Bounds on the magnetization curve of the spin-1/2 Heisenberg antiferromagnet on a modulated face-centred cubic lattice, J = (1, 1/2, 1/3, 1/2)

Spins 1/2 sit on an infinite face-centred cubic lattice with a periodic pattern of couplings. Its 3D cell has two sites (A1, A2), and A2(−1,1,0) is A2 shifted by (−1,1,0) cells. Each cell's twelve bonds form four classes of equivalent bonds:
class 1, J₁ = 1: A1–A2, A1–A2(−1,1,0), A1–A2(−1,0,−1), A1–A2(0,1,−1) (making separate nets)
class 2, J₂ = 1/2: A1–A1(0,0,1), A2–A2(0,0,1) (making chains)
class 3, J₃ = 1/3: A1–A2(−1,0,0), A1–A2(0,1,0), A1–A2(0,0,−1), A1–A2(−1,1,−1) (making separate nets)
class 4, J₄ = 1/2: A1–A1(1,0,0), A2–A2(1,0,0) (making chains)
At these couplings classes 2 and 4 are also equivalent to each other, but only symmetries that keep each class are used.
H = Σ J Sᵢ·Sⱼ − h Σ Sᶻᵢ counts each bond once, with ħ = 1. Bound the ground-state energy per site e at every h ≥ 0, and the field h* at which all spins become polarized.

Decimal bounds and ranges are rounded outwards (lower ends down, upper ends up). Gaps and the trial energy's size come from the rounded bounds.

Let c₁, c₂, c₃, c₄ be the mean of ⟨S·S⟩ over each class, and m that of ⟨Sᶻ⟩. Then e = 2c₁ + (1/2)c₂ + (2/3)c₃ + (1/2)c₄ − hm. A piece with total spin T has Tᶻ ≤ T, so any rising line under its levels, plotted against T, is an operator inequality in Tᶻ. Averaged over the piece's symmetry copies, it holds for these means in any state. S₁, S₂, … are a piece's spins as listed, and a sum of spins shares its letter with its quantum number.

The bond A1–A2 has levels −3/4, 1/4 at T = 0, 1, so c₁ ≥ max[−3/4, 2m − 3/4].
The bond A1–A1(0,0,1) likewise gives c₂ ≥ max[−3/4, 2m − 3/4].
The bond A1–A2(−1,0,0) likewise gives c₃ ≥ max[−3/4, 2m − 3/4].
The bond A1–A1(1,0,0) likewise gives c₄ ≥ max[−3/4, 2m − 3/4].
(a) On the tetrahedron {A1, A2, A1(1,0,0), A2(0,0,−1)}, T = S₁+S₂+S₃+S₄ gives S₁·S₂ + S₁·S₃ + S₁·S₄ + S₂·S₃ + S₂·S₄ + S₃·S₄ = (1/2)T(T+1) − 3/2. Its lowest level for each T is −3/2, −1/2, 3/2 at T = 0, 1, 2, and Tᶻ averages to 4m. So
  2c₁ + c₂ + 2c₃ + c₄ ≥ max[−3/2, 4m − 3/2, 8m − 5/2].
(b) On the four-arm star {A1, A2, A2(−1,1,0), A2(−1,0,−1), A2(0,1,−1)}, K = S₂+S₃+S₄+S₅ and T = S₁+K give S₁·K = (1/2)T(T+1) − (1/2)K(K+1) − 3/8. Its lowest level for each T is −1, −3/2, 1 at T = 1/2, 3/2, 5/2, and Tᶻ averages to 5m. So
  4c₁ ≥ max[−3/2, (25/2)m − 21/4].

Minimizing e under these, with c₁ ≤ 1/4, c₂ ≤ 1/4, c₃ ≤ 1/4, c₄ ≤ 1/4 and |m| ≤ 1/2, gives a broken line:
h | optimal c₁, c₂, c₃, c₄ | optimal m | e ≥
0 to 2 | −3/8, −1/2, 1/4, −3/4 | 0 | −29/24
2 to 4 | −3/8, −1/8, 1/4, −3/8 | 3/16 | −5/6 − (3/16)h
4 to 6 | −1/4, −1/4, 1/4, −1/4 | 1/4 | −7/12 − (1/4)h
above 6 | 1/4, 1/4, 1/4, 1/4 | 1/2 | 11/12 − (1/2)h
As e is concave in h, and its slope is at least −1/2, only the corners need proof, each by a positive combination of the inequalities:
  h = 0: e = (1/3)(−c₃) + (1/2)(2c₁ + c₂ + 2c₃ + c₄) + c₁ ≥ −1/12 − 3/4 − 3/8 = −29/24
  h = 2: e = (1/3)(−c₃) + (1/2)(2c₁ + c₂ + 2c₃ + c₄ − 4m) + c₁ ≥ −1/12 − 3/4 − 3/8 = −29/24
  h = 4: e = (c₁ − 2m) + (1/3)(−c₃) + (1/2)(2c₁ + c₂ + 2c₃ + c₄ − 4m) ≥ −3/4 − 1/12 − 3/4 = −19/12
  h = 6: e = (4/3)(c₁ − 2m) + (1/6)(c₂ − 2m) + (1/6)(c₄ − 2m) + (1/3)(2c₁ + c₂ + 2c₃ + c₄ − 8m) ≥ −1 − 1/8 − 1/8 − 5/6 = −25/12

Trial states give upper bounds. In the cone state the spins have azimuth 0° at A1, 180° at A2, advancing by 180°, 180° and 180° per cell along the axes, and one polar angle θ. So e ≤ −(7/12) sin²θ + (11/12) cos²θ − (1/2)h cos θ, which is least at cos θ = (1/6)h, up to 1.
State 1 has all spins up: c₁ = 1/4, c₂ = 1/4, c₃ = 1/4, c₄ = 1/4 and m = 1/2, so e ≤ 11/12 − (1/2)h.

The pieces are added one at a time below. Gaps are relative to 0.583, the size of the trial energy at h = 0. The last column is what the inequalities allow once e is at most the trial energy, before that is rounded.
h | e ≥ from bonds | with (a) | with (b) | e ≤ | gap | m over its saturated value
0 | −2.750 | −1.584 | −1.209 | −0.583 (cone) | 107% | ≤ 0.50
1 | −2.750 | −1.584 | −1.209 | −0.625 (cone) | 100% | ≤ 0.59
2 | −2.750 | −1.584 | −1.209 | −0.750 (cone) | 79% | ≤ 0.67
3 | −2.750 | −1.584 | −1.396 | −0.958 (cone) | 75% | ≤ 0.75
4 | −2.750 | −1.584 | −1.584 | −1.250 (cone) | 57% | 0.04 to 0.84
5 | −2.750 | −1.834 | −1.834 | −1.625 (cone) | 36% | 0.27 to 0.92

Above h = 6 the lower bound equals the polarized state's energy, so h* ≤ 6. The cone is lower than that state up to h = 6. So h* = 6 exactly.